How a potential on O3 polarizes the rest of fumaric acid

Fumaric acid, C₄H₄O₄, has the SMILES OC(=O)/C=C/C(=O)O, whose order numbers its heavy atoms. It is held planar, with these (y, z) in Å and their images under (y, z) → (−y, −z): O1 (−0.95, 2.80), C2 (0.07, 1.91), O3 (1.24, 2.25), C4 (−0.43, 0.51), H on O1 (−0.55, 3.69). The other hydrogens lie on the outer bisectors, with C–H = 1.09 Å. Ĥ is the Coulomb Hamiltonian of 10 π electrons (50 more are frozen) in 8 orbitals: π₁² π₂² π₃² π₄² π₅² of Hartree–Fock (RHF) in cc-pVDZ, and the 3 virtual π combinations closest to the STO-3G space. Its rounded integrals define a finite-basis problem, not the continuum one. Energies are in Eh, with totals counted from E(RHF) = −453.312 Eh. The Fock levels are π₁ −0.644 (23% each on O1 and O8), π₂ −0.636 (26% each on O1 and O8), π₃ −0.500 (24% each on O1 and O8), π₄ −0.492 (26% each on O3 and O7), π₅ −0.414 (39% each on C4 and C5), π₆ 0.122 (23% each on C4 and C5), π₇ 0.268 (32% each on C2 and C6) and π₈ 0.372 (27% each on C4 and C5). Percentages are uncertified weights of orbitals on atoms and, below, of vectors in excitations i → a of the RHF determinant (only the largest are listed).

ψ is the lowest of 600 ¹Ag states (in C₂h), with energy E₀. Let O_b be the number of π electrons on atom b, in Löwdin-orthogonalized projections of the valence STO-3G functions. Adding −εO_a to Ĥ, where a is O3, changes ⟨O_b⟩ by εR_b to first order. Bound R_b, first when b is C5. Bounds are rounded outwards. Widths are taken from the printed bounds; other table entries, intermediate steps and diagnostics use unrounded values.

As an exception, the self-response's ratio to the uncoupled one comes from the printed numbers. Its range is rounded outwards.

R_b = 2⟨f|K⁻¹|g⟩, where K = Ĥ − E₀, and f and g are the parts of O_aψ and O_bψ orthogonal to ψ. An untimed diagonalization, then verified, supplies ψ and the gap in K ⪰ Δ for each symmetry in which f has a part:
symmetry | states | lowest state | Δ | f consists of | ‖f‖ | ‖g‖ | ⟨f, g⟩
¹Ag | 599 | 51% π₄ → π₆ | 0.371 | 23% π₄ → π₆ and 21% π₃ → π₇ | 0.3927 | 0.1622 | −0.0065
¹Bu | 576 | 76% π₅ → π₆ | 0.358 | 30% π₄ → π₇ and 16% π₃ → π₆ | 0.3955 | 0.5537 | −0.0128

For any x and y, with residuals r = f − Kx and s = g − Ky, J = ⟨f, y⟩ + ⟨x, s⟩ is off by ⟨r|K⁻¹|s⟩. As ‖2K⁻¹ − 1/Δ‖ ≤ 1/Δ, R_b lies in 2J + (⟨r, s⟩ ± ‖r‖‖s‖)/Δ, summed over symmetries (Barnsley–Robinson). With x = y = 0 this is (−0.006502 ± 0.3927×0.1622)/0.371 + (−0.01276 ± 0.3955×0.5537)/0.358 ≈ [−0.84, 0.74]. Taking x = f/ω, with f's mean excitation energy ω = 0.503 and 0.496, and y likewise, gives −0.1538 + (0.0007820 ± 0.1071×0.03214)/0.371 + (−0.006151 ± 0.1171×0.1259)/0.358 ≈ [−0.22, −0.11]. Later rows make J stationary in larger spaces: the span of O_cψ over all atoms c, or excitations of the determinant. Widths are relative to the uncertified R_b = −0.183.
x and y | dimension | ms | 2J | centre shift | ± | R_b | relative width | R_a
x = y = 0 | 0 | 5 | 0 | −0.053 | 0.783 | [−0.84, 0.74] | 863% | [0.00, 1.71]
x ∝ f, y ∝ g | 2 | 5 | −0.154 | −0.015 | 0.05 | [−0.22, −0.11] | 60% | [1.24, 1.39]
span of all O_cψ | 7 | 5 | −0.1788 | −0.0053 | 0.0223 | [−0.207, −0.161] | 25% | [1.280, 1.369]
singles | 15 | 6 | −0.152 | −0.028 | 0.356 | [−0.54, 0.18] | 393% | [0.97, 1.93]
up to doubles | 135 | 6 | −0.175 | −0.014 | 0.265 | [−0.46, 0.08] | 295% | [1.13, 1.77]
up to triples | 465 | 9 | −0.1832 | 0.0016 | 0.0238 | [−0.206, −0.157] | 27% | [1.29, 1.42]
up to quadruples | 900 | 17 | −0.1831 | 0.0015 | 0.0077 | [−0.190, −0.173] | 9.3% | [1.316, 1.341]
up to quintuples | 1125 | 22 | −0.182649 | −0.000078 | 0.000123 | [−0.18285, −0.18260] | 0.14% | [1.3200, 1.3226]

Pooling the symmetries, with one gap and total norms, would make the doubles' interval 1.2 times as wide. The 7 vectors made from the correlated ψ give an interval 12 times narrower than the 135 excitations of the determinant.

For all atoms, beside the uncertified sum over uncoupled RHF orbitals:
b | bonds from O3 | ⟨f, g⟩ | uncoupled | x ∝ f, y ∝ g | span of all O_cψ | up to quintuples | first of all the trial spaces to fix the sign
O3 | 0 | 0.3106 | 1.081 | [1.24, 1.39] | [1.280, 1.369] | [1.3200, 1.3226] | x ∝ f, y ∝ g
C2 | 1 | −0.2591 | −0.832 | [−1.03, −0.90] | [−1.012, −0.929] | [−0.9682, −0.9661] | x ∝ f, y ∝ g
O1 | 2 | −0.0358 | −0.153 | [−0.258, −0.187] | [−0.251, −0.204] | [−0.2296, −0.2281] | x ∝ f, y ∝ g
C4 | 2 | 0.0063 | 0.019 | [0.02, 0.13] | [0.064, 0.110] | [0.08729, 0.08755] | x ∝ f, y ∝ g
C5 | 3 | −0.0193 | −0.099 | [−0.22, −0.11] | [−0.207, −0.161] | [−0.18285, −0.18260] | x ∝ f, y ∝ g
C6 | 4 | 0.0009 | −0.003 | [−0.05, 0.07] | [−0.028, 0.055] | [0.0105, 0.0127] | up to quintuples
O7 | 5 | −0.0023 | −0.010 | [−0.10, 0.05] | [−0.075, 0.014] | [−0.0298, −0.0272] | up to quadruples
O8 | 5 | −0.0014 | −0.002 | [−0.047, 0.024] | [−0.036, 0.010] | [−0.0137, −0.0123] | up to quadruples

Alternation of the sign with the number of bonds provably fails at O1. The uncoupled estimate has the wrong sign at C6. By the best bounds on R_a, the self-response is 1.22 to 1.23 times the uncoupled one.